Effective mass along ∇x from the ground state's density, in a hexagonal lattice with plane group p3

In the infinite continuum, H = −∇² + (∇²√ρ)/√ρ has ground state √ρ, where

ρ = 1 + 0.2 C₁ − 0.3 C₂
C₁ = sin x − sin y − sin(x − y)
C₂ = sin(2x − y) − sin(x − 2y) − sin(x + y)

The coordinates are the phases of the reciprocal basis vectors, in which ∇² = ∂x² + ∂x∂y + ∂y². For small k along ∇x the lowest band is φ|k|². Bound φ = m/m*, which is also a mean-field condensate's superfluid fraction at this density.

Bounds are rounded outwards (lower ones down, upper ones up). Percentages come from the printed numbers.

For periodic u, the state √ρ exp(iκ(x + u)) has energy κ²J, where J = ⟨ρ|∇(x + u)|²⟩ is a mean over the cell. The best u is exact to order κ², so φ = min J. Subdividing the cell proves 0.18 ≤ ρ ≤ 1.82, so φ ≥ 0.18. By Cauchy–Schwarz, any conserved current also gives a lower bound. A uniform one gives φ ≥ 1/⟨1/ρ⟩ ≥ 0.75. At fixed x, ρ averages to 1 + 0.2 sin x, so the best u(x) gives the harmonic mean of that, φ ≤ 0.98.

Any u has a residual r = ∇·ρ∇(x + u), and correcting it would lower J by exactly ⟨r (−∇·ρ∇)⁻¹ r⟩. Replacing ρ there by its extremes puts the minimum between J − R/0.18 and J − R/1.82, where R = ⟨r (−∇²)⁻¹ r⟩. These 24 waves are needed, with −∇²f = tf:

wave | t | mean square
f₁ = cos x | 1 | 1/2
f₂ = cos(x − y) | 1 | 1/2
f₃ = cos y | 1 | 1/2
f₄ = cos(2x − y) | 3 | 1/2
f₅ = cos(x + y) | 3 | 1/2
f₆ = sin x | 1 | 1/2
f₇ = sin(x − y) | 1 | 1/2
f₈ = sin y | 1 | 1/2
f₉ = sin(2x − y) | 3 | 1/2
f₁₀ = sin(x + y) | 3 | 1/2
f₁₁ = sin(x − 2y) | 3 | 1/2
f₁₂ = sin 2x | 4 | 1/2
f₁₃ = sin(2x − 2y) | 4 | 1/2
f₁₄ = sin 2y | 4 | 1/2
f₁₅ = sin(3x − y) | 7 | 1/2
f₁₆ = sin(3x − 2y) | 7 | 1/2
f₁₇ = sin(2x + y) | 7 | 1/2
f₁₈ = sin(2x − 3y) | 7 | 1/2
f₁₉ = sin(x + 2y) | 7 | 1/2
f₂₀ = sin 3x | 9 | 1/2
f₂₁ = sin(3x − 3y) | 9 | 1/2
f₂₂ = sin 3y | 9 | 1/2
f₂₃ = sin(4x − 2y) | 12 | 1/2
f₂₄ = sin(2x + 2y) | 12 | 1/2

∇x·∇C₁ = f₁ − 0.5 f₂ − 0.5 f₃ and ∇x·∇C₂ = 1.5 f₄ − 1.5 f₅. So u = 0 has r = 0.2 f₁ − 0.1 f₂ − 0.1 f₃ − 0.45 f₄ + 0.45 f₅ and R = 0.2²×(1/2)/1 + 0.1²×(1/2)/1 + 0.1²×(1/2)/1 + 0.45²×(1/2)/3 + 0.45²×(1/2)/3 ≈ 0.09750, giving 0.45 ≤ φ ≤ 0.95, which gains nothing from below. Next vary u in f₁, f₂, f₄ and f₅.

−∇·(C₁∇f₁) = (1/4) f₇ + (1/4) f₈ − (3/4) f₉ − (3/4) f₁₀ + f₁₂
−∇·(C₂∇f₁) = −(1/4) f₇ + (1/4) f₈ − (1/2) f₁₃ + (1/2) f₁₄ + (5/4) f₁₅ − (5/4) f₁₇
−∇·(C₁∇f₂) = −(1/4) f₆ + (1/4) f₈ + (3/4) f₉ + (3/4) f₁₁ − f₁₃
−∇·(C₂∇f₂) = −(1/4) f₆ − (1/4) f₈ − (1/2) f₁₂ − (1/2) f₁₄ + (5/4) f₁₆ − (5/4) f₁₈
−∇·(C₁∇f₄) = (3/4) f₆ − (3/4) f₇ − (3/2) f₁₂ + (3/2) f₁₃ + (9/4) f₁₅ − (9/4) f₁₆
−∇·(C₂∇f₄) = (3/4) f₁₀ + (3/4) f₁₁ − (9/4) f₂₀ − (9/4) f₂₁ + 3 f₂₃
−∇·(C₁∇f₅) = (3/4) f₆ − (3/4) f₈ − (3/2) f₁₂ + (3/2) f₁₄ + (9/4) f₁₇ − (9/4) f₁₉
−∇·(C₂∇f₅) = −(3/4) f₉ + (3/4) f₁₁ + (9/4) f₂₀ + (9/4) f₂₂ − 3 f₂₄

With coefficients c₁, c₂, c₄ and c₅, J = 1 − 0.2 c₁ + 0.1 c₂ + 0.45 c₄ − 0.45 c₅ + 0.5 c₁² + 0.5 c₂² + 1.5 c₄² + 1.5 c₅². Near its minimum, u = 0.2 f₁ − 0.1 f₂ − 0.15 f₄ + 0.15 f₅ has J ≈ 0.9075 and
r = −0.1 f₃ + 0.0025 f₆ − 0.0475 f₇ + 0.04 f₈ + 0.01125 f₉ − 0.00375 f₁₀ + 0.015 f₁₁ − 0.025 f₁₂ − 0.005 f₁₃ + 0.1425 f₁₅ − 0.105 f₁₆ − 0.1425 f₁₇ + 0.0375 f₁₈ + 0.0675 f₁₉ + 0.2025 f₂₀ + 0.10125 f₂₁ + 0.10125 f₂₂ − 0.135 f₂₃ − 0.135 f₂₄.
Then R ≈ 0.01612 (its largest parts being 31% from f₃, 14% from f₂₀ and 9.0% from f₁₅), so 0.817 ≤ φ ≤ 0.899. The best u has the symmetry of ∇x·∇ρ, and all such waves up to a cutoff give:

symmetrized waves in u | J ≤ | φ ≥ | φ ≤ | width/(1 − φ) | time
12 with t ≤ 3 | 0.901 | 0.841 | 0.895 | 47% | 0.9 ms
30 with t ≤ 7 | 0.895 | 0.859 | 0.892 | 29% | 0.9 ms
72 with t ≤ 19 | 0.8872 | 0.8828 | 0.8868 | 3.5% | 5 ms
162 with t ≤ 43 | 0.88608 | 0.88578 | 0.88605 | 0.24% | 3 ms
360 with t ≤ 97 | 0.8859919 | 0.8859829 | 0.8859910 | 0.0071% | 21 ms

So 1.128679 ≤ m*/m ≤ 1.128690. Second order in ρ − 1 gives 1 − 0.09750, which is provably too high, by about 14% of 1 − φ.

Changing the modulation gives:

ρ | second order | certified φ
1 + 0.1 C₁ − 0.15 C₂ | 0.976 | [0.974, 0.975]
1 − 0.3 C₂ | 0.933 | [0.925, 0.926]
1 + 0.2 C₁ | 0.970 | [0.968, 0.969]